Cutting a pentagonal prism into fragments: lower bounds in the Hubbard model

The 10 sites have one orbital each, and the 15 bonds are 1–2–3–4–5, 6–7–8–9–10, 1–5, 1–6, 2–7, 3–8, 4–9, 5–10 and 6–10. The Hamiltonian is H = −t Σ hᵢⱼ + U Σ nᵢ↑nᵢ↓, where hᵢⱼ = Σσ (c†ᵢσ cⱼσ + h.c.) hops along a bond. Here t = −1 and U = 4, so energies are in units of |t|.

We bound E₀, the lowest energy of this finite lattice model with 10 electrons, using interacting pieces of at most six sites.

Bounds are rounded outwards (lower ones down, upper ones up, after a tiny safety margin that can shift even round values), unless marked “about”. Gaps and percentages come from the printed numbers.

From above, the best determinant found, which breaks spin symmetry with |n↑ − n↓| up to 0.79, gives −5.661 and a Lanczos vector of spin 0 over 63,504 determinants gives E₀ ≤ −6.805, with a hopping energy of −10.9. For a lower bound, put xᵢ = nᵢ − 1 and qᵢ = xᵢ²/2. Since Σxᵢ = 0, the on-site terms equal 4Σqᵢ, and any multiple μΣxᵢ can be subtracted. If H is cut into pieces, E₀ is at least the sum of their lowest eigenvalues, each taken over all electron numbers N and spins S (Anderson's bound).

Start with the bonds. Each term is shared equally among those of the 15 pieces that contain it. Here μ = 0. Like pieces share a row.

piece | how many | N, S | energy ≥
h₁₂ + (4/3)(q₁ + q₂) | 15 | 2, 0 | −1.442

So E₀ ≥ −15×1.442 = −21.630.

The next table tunes the shares, then adds a free-electron piece that spans the whole graph (its minimum is −Σ|one-electron levels|), and then lets overlapping pieces trade terms Sᵢ·Sⱼ, xᵢxⱼ and longer hops that cancel in the sum. Each entry has its own tuned μ.

pieces | how many | sites in each | equal | tuned | free piece | trades | gap/hopping energy | seconds
bonds | 15 | 2 | −21.63 | −21.63 | −12.37 | −12.37 | 51% | 0.2
stars (a site and its neighbours) | 10 | 4 | −11.71 | −10.01 | −9.68 | −9.53 | 25% | 0.3
connected triples | 30 | 3 | −14.32 | −13.43 | −10.99 | −10.88 | 37% | 0.4
squares | 5 | 4 | −12.51 | −12.51 | −10.91 | −10.56 | 34% | 0.1
connected sets of four | 55 | 4 | −13.37 | −9.90 | −9.68 | −9.29 | 23% | 1.8
fused squares (joined in pairs where they share a bond) | 5 | 6 | −9.78 | −8.97 | −8.90 | −8.17 | 13% | 2.5
bonds with all their neighbours | 15 | 6 | −10.24 | −8.96 | −8.89 | −7.96 | 11% | 12

For the bonds with all their neighbours, the three steps remove 37%, 2% and 27% of the equal shares' gap. Without the free piece, the tuned bonds do worse than simply dropping U, which gives about −13.71.

Here is a whole certificate on the fused squares, with the shares from the column “trades” rounded. Here μ = 0.09. Copies are images under the symmetries of H. A piece's slack is its mean in the symmetry-averaged trial state less its bound.

piece | copies | N, S | energy ≥ | slack
0.45(h₁₂ + h₂₃ + h₆₇ + h₇₈) − 0.08(h₁₃ + h₆₈) + 0.15(h₁₆ + h₃₈) + 0.05(h₁₇ + h₂₆ + h₂₈ + h₃₇) + 0.12(h₁₈ + h₃₆) + 0.77h₂₇ + 0.15(q₁ + q₃ + q₆ + q₈) + 3.7(q₂ + q₇) − 0.06(x₁ + x₃ + x₆ + x₈) − 0.1(x₂ + x₇) − 0.07(x₁x₆ + x₃x₈) + 0.14x₂x₇ − 0.04(S₁·S₆ + S₃·S₈) + 0.08S₂·S₇ | 5 | 6, 1 | −1.399 | 0.188
0.1(h₁₂ + h₁₅ + h₂₃ + h₃₄ + h₄₅ + h₆₇ + h₆,₁₀ + h₇₈ + h₈₉ + h₉,₁₀) + 0.08(h₁₃ + h₁₄ + h₂₄ + h₂₅ + h₃₅ + h₆₈ + h₆₉ + h₇₉ + h₇,₁₀ + h₈,₁₀) − 0.07(h₁₆ + h₂₇ + h₃₈ + h₄₉ + h₅,₁₀) − 0.1(h₁₇ + h₁,₁₀ + h₂₆ + h₂₈ + h₃₇ + h₃₉ + h₄₈ + h₄,₁₀ + h₅₆ + h₅₉) − 0.12(h₁₈ + h₁₉ + h₂₉ + h₂,₁₀ + h₃₆ + h₃,₁₀ + h₄₆ + h₄₇ + h₅₇ + h₅₈) + 0.13(x₁ + x₂ + x₃ + x₄ + x₅ + x₆ + x₇ + x₈ + x₉ + x₁₀) | 1 | free | −1.341 | 0.590

So E₀ ≥ −5×1.399 − 1.341 = −8.336. The slacks of all copies add up to 1.530, which is this certificate's gap up to rounding, and 61% of that lies in the piece on {1, 2, 3, 6, 7, 8} and its images. The best entry in the table of all the cuts gives −7.96 ≤ E₀ ≤ −6.805.